The hyperfine ground state of a trapped electron with 64 nuclei

A spin 1/2, S₁, has H = Σ A S₁·I (model values, MHz) with 8 × ²³Na (I = 3/2, A = 8), 8 × ³⁵Cl (I = 3/2, A = 6), 24 × ¹⁹F (I = 1/2, A = 5) and 24 × ³⁹K (I = 3/2, A = 2). Bound the lowest energy E₀.

Bounds are rounded outwards (lower ones down, upper ones up), term by term in the sums for δ. Errors come from the printed bounds.

E₀ is at least the sum of the minima of H's parts, and for spins a ≤ b a dot product lies between −a(b+1) and ab. Nucleus by nucleus, E₀ ≥ −8×8×(1/2)×(3/2 + 1) − 8×6×(1/2)×(3/2 + 1) − 24×5×(1/2)×(1/2 + 1) − 24×2×(1/2)×(3/2 + 1) = −290.

Call the groups' total spins S₂ to S₅. A star of bonds has no sign problem, so by Perron–Frobenius the ground state has each at its largest size, K = 8×3/2 = 12 for S₂, 8×3/2 = 12 for S₃, 24×1/2 = 12 for S₄ and 24×3/2 = 36 for S₅. Lieb–Mattis gives its total spin, S = |12 + 12 + 12 + 36 − 1/2| = 143/2. The collinear state gives E₀ ≤ −(1/2)×(8×12 + 6×12 + 5×12 + 2×36) = −150, and group by group E₀ ≥ −8×(1/2)×(12 + 1) − 6×(1/2)×(12 + 1) − 5×(1/2)×(12 + 1) − 2×(1/2)×(36 + 1) = −160.5.

Slice the couplings into nested layers, each with one coupling to a sum of spins S(…):
  2 S₁·S₂ ≥ −2×(1/2)×(12 + 1) = −13
  S₁·S(2,3) ≥ −1×(1/2)×(24 + 1) = −12.5
  3 S₁·S(2,3,4) ≥ −3×(1/2)×(36 + 1) = −55.5
  2 S₁·S(2,3,4,5) ≥ −2×(1/2)×(72 + 1) = −73
So E₀ ≥ −154.

For spin 1/2 and A > 0 the ground state has every group up and the central spin down, mixed with single flip-flops. Its energy is −ΣAK/2 − δ, where the secular equation reads δ = Σ A²K/(2ΣAK + 2δ − A). Here 2ΣAK = 600 and A²K = 8²×12 = 768, 6²×12 = 432, 5²×12 = 300, 2²×36 = 144. The right side falls with δ, so upper and lower bounds alternate, starting from half the largest A:
  δ ≤ 4 gives δ ≥ 768/600 + 432/602 + 300/603 + 144/606 ≥ 1.28 + 0.717 + 0.497 + 0.237 = 2.731
  δ ≥ 2.731 gives δ ≤ 768/597.462 + 432/599.462 + 300/600.462 + 144/603.462 ≤ 1.286 + 0.721 + 0.5 + 0.239 = 2.746
So E₀ ≥ −(600/4 + 2.746) = −152.746, and E₀ ≤ −152.731.

From above, couple spins of sizes a and b to c (a ⊗ b → c), step by step. In a coupled state Sᵢ acts as gᵢS(X) (projection theorem), with g = 1 at first. Joining X to Y adds the energy G times the product S(X)·S(Y), where G = Σ A gᵢgⱼ over the bonds between them:
  Align S(2,3,4) to 36: g = 1/3.
  S₁ with S(2,3,4), 1/2 ⊗ 36 → 71/2: product (1295.75 − 0.75 − 1332)/2 = −18.5, G = 8×(1/3) + 6×(1/3) + 5×(1/3) = 19/3, energy −703/6; g scales by (0.75 − 18.5)/1295.75 = −1/73 and 74/73.
  S(1,2,3,4) with S₅, 71/2 ⊗ 36 → 143/2: product (5183.75 − 1295.75 − 1332)/2 = 1278, G = 2×(−1/73) = −2/73, energy −2556/73.
So E₀ ≤ −703/6 − 2556/73 < −152.18, with S = 143/2.

Diagonalizing 5 states certifies −152.7443 ≤ E₀ ≤ −152.7442 MHz. Measured from the upper end, and relative to the 2.7442 that it gains below the collinear state, the errors are 5002% for nuclei, 283% for groups, 46% for layers, 0.066% for δ's lower bound on E₀ and 21% for the coupled state. At total Sᶻ = 143/2, ⟨Sᶻ⟩ ≈ −0.491 for S₁, 11.996 for S₂, 11.998 for S₃, 11.998 for S₄ and 35.999 for S₅.